An electron in a tetragonal nanocrystal with 20 facets

In nm, the crystal is cut out by x ≤ 3, x + y + z ≤ 4 and x + y + 2z ≤ 6, with their images under all sign changes and the exchange of x and y. Bound the lowest eigenvalue λ of the continuum −∇² with hard walls, and the confinement energy 38.1λ/m meV for an effective mass of m = 0.2 electron masses.

Bounds are rounded outwards (lower ones down, upper ones up). Gaps, percentages and energies in meV come from the printed bounds.

facet | copies | corners | area | distance from (0, 0, 0) | copies×area/distance
x = 3 | 4 | (3, 0, −1), (3, 1, 0), (3, 0, 1), (3, −1, 0) | 2 | 3 | 8/3
x + y + z = 4 | 8 | (3, 1, 0), (1, 3, 0), (0, 3, 1), (0, 2, 2), (2, 0, 2), (3, 0, 1) | 5√3 | 4√3/3 | 30
x + y + 2z = 6 | 8 | (0, 0, 3), (2, 0, 2), (0, 2, 2) | √6 | √6 | 8

The volume is 8 + 160/3 + 16 = 232/3, and a ball of that volume has a lower level (Faber–Krahn), so λ ≥ 1.412. A trial state that is constant on scaled copies of the surface gives λ ≤ π²Σ(area/distance)/(3×volume) ≈ π²×40.667/(3×77.333), at most 1.731.

The section at height z or −z has the area S = 28 − 8z − 2z² for 0 ≤ z ≤ 1, 32 − 16z + 2z² for 1 ≤ z ≤ 2 and 72 − 48z + 8z² for 2 ≤ z ≤ 3. By Faber–Krahn in the plane it costs at least V = (2.4048255…)²π/S, so the lowest level of −f″ + Vf is a lower bound. With each slab's least V, integrate −f″ + Vf = 1.24f downwards from f(3) = 0:

down to z | largest S | V ≥ | −f′/f
2.8 | 0.3200 | 56.7 | 8.25
2.6 | 1.280 | 14.1 | 4.33
2.4 | 2.880 | 6.30 | 2.91
2.2 | 5.120 | 3.54 | 2.15
2 | 8.000 | 2.27 | 1.65
1.8 | 9.680 | 1.87 | 1.34
1.6 | 11.52 | 1.57 | 1.11
1.4 | 13.52 | 1.34 | 0.924
1.2 | 15.68 | 1.15 | 0.764
1 | 18.00 | 1.00 | 0.621
0.8 | 20.32 | 0.894 | 0.490
0.6 | 22.48 | 0.808 | 0.367
0.4 | 24.48 | 0.742 | 0.248
0.2 | 26.32 | 0.690 | 0.131
0 | 28.00 | 0.648 | 0.011

With no node and f still growing at the middle, λ ≥ 1.24. Among states even under x → −x, y → −y and z → −z, Liu's Crouzeix–Raviart bound (7634 faces) puts the first two levels above 1.43 and 3.84. Given the second, Lehmann–Goerisch turns each Ritz upper bound into a lower one, here with polynomials on 46 tetrahedra:

degree | functions | lower | upper | gap/upper | time
2 | 81 | 1.499 | 1.523 | 1.6% | 10 ms
3 | 250 | 1.5079 | 1.5090 | 0.073% | 30 ms
4 | 566 | 1.50833 | 1.50859 | 0.017% | 50 ms
6 | 1823 | 1.508448 | 1.508488 | 0.0027% | 0.2 s

With 1.508448 ≤ λ ≤ 1.508488, the energy is 287.359 to 287.367 meV, of which Faber–Krahn proves 94% and the slices 82%. The lowest level that is odd under x → −x lies in [2.99394, 2.99461], by the same method, so it is 282.97 to 283.12 meV higher. The lowest level that is odd under z → −z lies in [3.1704, 3.1717], by the same method, so it is 316.59 to 316.85 meV higher.